Temple and Lehmann bounds for a Coulomb-plus-two-thirds-power potential for charmonium in the s wave

In the continuum in three dimensions, H = −0.625∇² + V(r), in GeV and GeV⁻¹, for two quarks of mass 1.6, with V(r) = −0.4/r + 0.4r^(2/3). Bound the lowest level E with ℓ = 0, using N-term polynomials in r times r e^(−0.8r) or in r² times r e^(−0.175r²) as reduced radial functions. Errors are relative to the kinetic energy.

Bounds are rounded outwards (lower ones down, upper ones up), and Temple's parameter ρ is rounded down. Errors and the gap come from the printed numbers.

Temple's bound, E ≥ ⟨H⟩ − σ²/(ρ − ⟨H⟩) with σ² = ⟨H²⟩ − ⟨H⟩², follows from (H − E)(H − ρ) ≥ 0. It needs a ρ above ⟨H⟩ and no higher than the rest of this sector's spectrum. Interval arithmetic shows V ≥ 1.3504 − 0.010546875/sinh²(0.3r) − 1.466263125 sech²(0.3r). That Pöschl–Teller potential, a constant plus 0.625[α²s(s − 1)/sinh²(αr) − α²b(b + 1) sech²(αr)] with α = 0.3, s = 0.75 and b = 4.63, adds 0.625[−α²(b − s − 2n)²] to that constant for n nodes. It therefore has its second level at 1.3504 + 0.625[−(0.3·1.88)²] ≈ 1.1516, so take ρ = 1.15. For reference, node counting gives 0.645695060 < E < 0.645695062, with a kinetic energy near 0.343. The tables give the N-term Ritz upper bound, that state's variance and Temple bound, and Lehmann's lower bound. Brackets give errors from the middle of the node count's interval.

For u = r e^(−0.8r), Hu/u = 0.6/r − 0.4 + 0.4r^(2/3). ⟨1/r⟩ = 4/5 = 0.8 and ⟨r^(2/3)⟩ ≈ 1.466468, so ⟨H⟩ ≈ 0.666587. The square is 0.36/r² − 0.48/r + 0.48/r^(1/3) + 0.16 − 0.32r^(2/3) + 0.16r^(4/3), so ⟨H²⟩ ≈ 0.460800 − 0.384000 + 0.422343 + 0.160000 − 0.469270 + 0.395882 ≈ 0.58576 and σ² ≈ 0.1414. Temple subtracts 0.1414/0.4834 ≈ 0.2925.
With u normalized and ru added, the matrices of 1, H and H² are S ≈ [[1, 1.875], [1.875, 4.6875]], H ≈ [[0.666587, 1.19426], [1.19426, 3.79577]] and G ≈ [[0.585755, 0.475322], [0.475322, 3.98249]]. From the unrounded entries, Ritz's equation is λ² − 2.08376λ + 0.942034 ≈ 0. Lehmann's bound, the best Temple bound in the span, is the root below ρ of det(G − ρH − λ(H − ρS)), here λ² − 8.12284λ + 4.77426 ≈ 0.
N | Ritz | its σ² | its Temple bound | Lehmann
1 | 0.667 (6.2%) | 0.1414 | 0.374 (79%) | 0.374 (79%)
2 | 0.6631 (5.1%) | 0.0821 | 0.494 (44%) | 0.6378 (2.3%)
3 | 0.64734 (0.48%) | 0.00320 | 0.6409 (1.4%) | 0.6446 (0.32%)
4 | 0.64584 (0.042%) | 0.00245 | 0.6409 (1.4%) | 0.64495 (0.22%)
6 | 0.645715 (0.0058%) | 0.000135 | 0.64544 (0.074%) | 0.645637 (0.017%)
8 | 0.64569569 (0.00018%) | 0.0000262 | 0.645643 (0.015%) | 0.6456867 (0.0024%)
At N = 8 (0.1 s), the Ritz state's innermost 1% of probability carries 89% of σ², and its outermost 1% carries 1%. The node count's ρ = 1.214 would take Lehmann's bound to 0.6456910 (0.0012%).

For u = r e^(−0.175r²), Hu/u = −0.4/r + 0.65625 + 0.4r^(2/3) − 0.0765625r². ⟨1/r⟩ = √35/(5√π) ≈ 0.6675581, ⟨r^(2/3)⟩ ≈ 1.506132 and ⟨r²⟩ = 30/7 ≈ 4.285714, so ⟨H⟩ ≈ 0.663555. The square is 0.16/r² − 0.525/r − 0.32/r^(1/3) + 0.4306640625 + 0.525r^(2/3) + 0.06125r + 0.16r^(4/3) − 0.10048828125r² − 0.06125r^(8/3) + 0.00586181640625r⁴, so ⟨H²⟩ ≈ 0.112000 − 0.350468 − 0.270681 + 0.430664 + 0.790719 + 0.116823 + 0.393453 − 0.430664 − 0.483217 + 0.179443 ≈ 0.488072 and σ² ≈ 0.047767. Temple subtracts 0.047767/0.48645 ≈ 0.09820.
Adding r²u gives S ≈ [[1, 4.28571], [4.28571, 30.6122]], H ≈ [[0.663555, 2.86153], [2.86153, 28.5527]] and G ≈ [[0.488072, 2.0403], [2.0403, 31.1584]]. From the unrounded entries, Ritz's equation is λ² − 1.98762λ + 0.878563 ≈ 0. Lehmann's is λ² − 2.43408λ + 1.06295 ≈ 0.
N | Ritz | its σ² | its Temple bound | Lehmann
1 | 0.664 (5.3%) | 0.0478 | 0.565 (24%) | 0.565 (24%)
2 | 0.664 (5.3%) | 0.04812 | 0.564 (24%) | 0.570 (22%)
3 | 0.6516 (1.7%) | 0.0356 | 0.580 (19%) | 0.600 (13%)
4 | 0.6505 (1.4%) | 0.0341 | 0.582 (19%) | 0.600 (13%)
6 | 0.6481 (0.70%) | 0.0287 | 0.590 (16%) | 0.609 (11%)
8 | 0.6473 (0.47%) | 0.0253 | 0.596 (14%) | 0.612 (9.8%)
At N = 8 (0.2 s), the Ritz state's innermost 1% of probability carries 80% of σ², and its outermost 1% carries 2%.

With ρ = 1.15, the tables give at best 0.6456867 ≤ E ≤ 0.64569569, a gap of 0.0026%.